Weighted clusters for the spin-1/2 ring-exchange model on the anisotropic triangular lattice, J = (1, 0.5), K = 0.2

Spins 1/2 sit on the infinite anisotropic triangular lattice. Its 2D cell has one site (A), and A(0,1) is A shifted by (0,1) cells. Each cell's three bonds form two symmetry classes:
class 1, J₁ = 1: A–A(0,1), A–A(1,−1) (making a connected net)
class 2, J₂ = 0.5: A–A(1,0) (making chains)
H = Σ J Sᵢ·Sⱼ + K Σ R counts each bond once, with K = 0.2 and ħ = 1. Each cell has a term R on the ring A–A(0,1)–A(1,0)–A(1,−1). It is the cyclic permutation of the four spins plus its inverse. Bound the ground-state energy per site, e.

Bounds are rounded outwards (lower ones down, upper ones up), and a tiny safety margin can shift even round values. Unless stated otherwise, gaps and percentages come from the printed numbers.

Let c₁, c₂ be the means of ⟨S·S⟩ over each class and r that of ⟨R⟩ over the rings. Then e = 2c₁ + 0.5 c₂ + 0.2 r. One bond has S·S = −3/4, 1/4 at total spin 0, 1, with levels −0.75, 0.25 in class 1; −0.375, 0.125 in class 2. R lies between −2 and 2. Term by term, e ≥ −2 × 0.75 − 0.375 − 0.4 = −2.2750.

Any state bounds e from above. These repeat a unit along the given cell vectors, perhaps with commuting or disjoint gates on top, so that interval arithmetic can evaluate them on the infinite lattice.
optimized unit | repeated by | e ≤
two unentangled spins | (1,0) (1,−2) | −0.375 + 10⁻⁶
one 16-site cluster | (4,−4) (2,2) | −0.5086
one 16-site cluster joined by three 4-site gates | (4,−4) (2,2) | −0.5360

For Anderson's cluster bound, spread one cell's total couplings, 2 for c₁, 0.5 for c₂ and 0.2 for r, over the matching terms in a cluster, to make an operator W. Averaged over its symmetry copies, ⟨W⟩ = e in the ground state, so e ≥ λ for its lowest eigenvalue λ. The weights can be tuned, and other terms added with weights that cancel over equivalent places, since neither changes that average. These are six of 45 clusters tried with tuned weights, each the best trade-off of bound and simplicity in its size range, except V, picked as a weaker contrast:
I, a class-2 bond with two of its eight neighbours: A, A(1,0), A(0,1), A(1,−1)
II, a triangle with five of its nine neighbours: A, A(1,0), A(0,1), A(1,−1), A(1,1), A(−1,1), A(0,2), A(−1,2)
III, a triangle with seven of its nine neighbours and one further site: A, A(1,0), A(0,1), A(1,−1), A(0,2), A(−1,2), A(−1,3), A(1,1), A(−1,1), A(0,−1), A(2,−1)
IV, a triangle with seven of its nine neighbours and three further sites: A, A(1,0), A(0,1), A(1,−1), A(0,2), A(−1,2), A(−1,3), A(1,1), A(−1,1), A(0,−1), A(2,−1), A(1,−2), A(2,−2)
V, A with its six neighbours and six further sites: A, A(1,0), A(−1,0), A(0,1), A(0,−1), A(1,−1), A(−1,1), A(1,−2), A(−1,2), A(1,1), A(−1,−1), A(2,−1), A(−2,1)
VI, a class-2 bond with its eight neighbours and six further sites: A, A(1,0), A(0,1), A(1,−1), A(−1,0), A(2,0), A(0,−1), A(1,1), A(−1,1), A(2,−1), A(0,2), A(1,−2), A(−1,2), A(2,−2), A(−1,3), A(2,−3)

The table has certified lower bounds on e, with the number of free weights in brackets. The gap is from a row's best bound to the best trial state's energy, relative to 0.5860, that state's depth below the infinite-temperature energy 0.05.
cluster | sites | bonds by class | equal weights | tuned weights | added pair terms | added four-site terms | gap | seconds
I | 4 | 4+1 | −0.7751 | none free | none free | none free | 41% | <0.1
II | 8 | 10+4 | −0.7616 | −0.6811 (7) | −0.6685 (10) | −0.6513 (51) | 20% | 0.2
III | 11 | 14+6 | −0.7270 | −0.6410 (11) | −0.6351 (22) | not run | 17% | 0.5
IV | 13 | 18+7 | −0.7097 | −0.6202 (15) | −0.6158 (34) | not run | 14% | 3
V | 13 | 16+8 | −0.7283 | −0.6435 (6) | −0.6338 (13) | not run | 17% | 1
VI | 16 | 24+9 | −0.6718 | −0.6056 (11) | −0.6007 (26) | not run | 11% | 24
On VI, tuned weights close 49% of the gap from −0.6718 and added pair terms 3.6%.

Number the sites of VI from 1 to 16. Each row's terms share its weight evenly.
for | terms | equal weight | mean in a ground state of that W | tuned weight
c₁ | 1–3, 1–4, 2–3, 2–4 | 1/3 | −0.274 | 0.758
c₁ | 1–7, 1–9, 2–8, 2–10 | 1/3 | −0.055 | 0.404
c₁ | 3–11, 3–13, 4–12, 4–14 | 1/3 | −0.072 | 0.427
c₁ | 5–7, 5–9, 6–8, 6–10 | 1/3 | −0.384 | 0.099
c₁ | 7–12, 8–11, 9–13, 10–14 | 1/3 | −0.267 | 0.191
c₁ | 11–15, 12–16, 13–15, 14–16 | 1/3 | −0.375 | 0.121
c₂ | 1–2 | 1/18 | 0.102 | 0.119
c₂ | 1–5, 2–6 | 1/9 | 0.115 | 0.053
c₂ | 3–8, 3–9, 4–7, 4–10 | 2/9 | −0.107 | 0.264
c₂ | 11–13, 12–14 | 1/9 | 0.176 | 0.064
r | 1–3–2–4 | 1/45 | 0.093 | 0.05
r | 3–11–8–2, 4–2–10–14, 7–1–4–12, 9–13–3–1 | 4/45 | −0.855 | 0.103
r | 2–8–6–10, 5–9–1–7 | 2/45 | −1.519 | 0.028
r | 12–4–14–16, 13–15–11–3 | 2/45 | −1.561 | 0.019
Equal weights let c₁ be −0.384 on 5–7 but −0.055 on the equivalent 1–7. Tuning gives these two terms the weights 0.025 and 0.10, and both means become −0.224 in a mixture of the tuned W's lowest states. For total Sᶻ = 0, 1, 2, 3, 4, W's lowest levels are −0.6056, −0.6039, −0.5938, −0.5703, −0.5374, and no other sector goes below the least of them. With these rounded weights, interval Cholesky factorization proves W ≥ −0.6057, so e ≥ −0.6057. The table's −0.6056 comes from a separate certificate, with the weights tuned to seven decimals.

That optimum still tells apart operators that the lattice makes equivalent. Added terms equalize the sets (a), (b) and (c) in turn, each the best of up to four tried, using seven of the 15 further free weights.
set | added terms | mean just before its turn | weight
(a) | S·S on 1–8, 1–10, 2–7, 2–9 | −0.090 | 0.043
(a) | S·S on 3–5, 3–6, 4–5, 4–6 | −0.077 | 0.016
(a) | S·S on 7–14, 8–13, 9–11, 10–12 | −0.155 | −0.059
(b) | S·S on 1–11, 1–14, 2–12, 2–13 | −0.018 | 0.038
(b) | S·S on 3–7, 3–10, 4–8, 4–9 | −0.009 | 0.01
(b) | S·S on 5–12, 5–13, 6–11, 6–14 | −0.085 | −0.026
(b) | S·S on 7–16, 8–15, 9–15, 10–16 | −0.072 | −0.022
(c) | S·S on 1–15, 1–16, 2–15, 2–16 | −0.066 | 0.033
(c) | S·S on 3–12, 3–14, 4–11, 4–13 | −0.061 | 0.002
(c) | S·S on 7–13, 8–14, 9–12, 10–11 | −0.112 | −0.035
The 14 earlier weights are now 0.77, 0.423, 0.431, 0.076, 0.175, 0.125, 0.129, 0.083, 0.233, 0.055, 0.044, 0.099, 0.03, 0.027. With this rounding, W ≥ −0.6016, so e ≥ −0.6016, a gain of 0.0041. With unrounded weights, the three steps bring 44%, 36% and 20% of the gain. The table's −0.6007 comes from a separate certificate, with all 26 free weights tuned to seven decimals.

The best lower bound is the table's entry for VI with added pair terms, whose certificate isn't printed. So −0.6007 ≤ e ≤ −0.5360, which is 0.1610 to 0.2257 below the unentangled state's −0.375. Diagonalizing 18 sites with periods (5,−2) (1,−4) gives an uncertified −0.5792.
uncertified mean | optimum of cluster VI | best trial state | difference × coefficient in e
c₁ | −0.2117 | −0.2990 | −0.1746
c₂ | 0.0071 | 0.1856 | 0.0893
r | −0.9044 | −0.1542 | 0.1500
The last column adds up to 0.0647, which is cluster VI's gap.

Retuning cluster IV, without added terms, at other values of K gives these bounds, beside its uncertified means:
K | e ≥ | c₁ | c₂ | r
−0.4 | −0.9189 | −0.31 | 0.11 | 0.91
−0.2 | −0.7458 | −0.32 | 0.12 | 0.81
0 | −0.6085 | −0.35 | 0.18 | 0.50
0.4 | −0.8497 | −0.17 | −0.06 | −1.22
0.6 | −1.0973 | −0.15 | −0.07 | −1.25
1 | −1.6044 | −0.14 | −0.09 | −1.28
Used as a trial state at another K, the original ground state has energy e + (r)(K − 0.2), which can't be below that row's bound. Since e ≤ −0.5360, K = 1 gives r ≥ (−1.6044 + 0.5360)/0.8 ≥ −1.336 and K = 0 gives r ≤ (−0.6085 + 0.5360)/(−0.2) ≤ 0.363.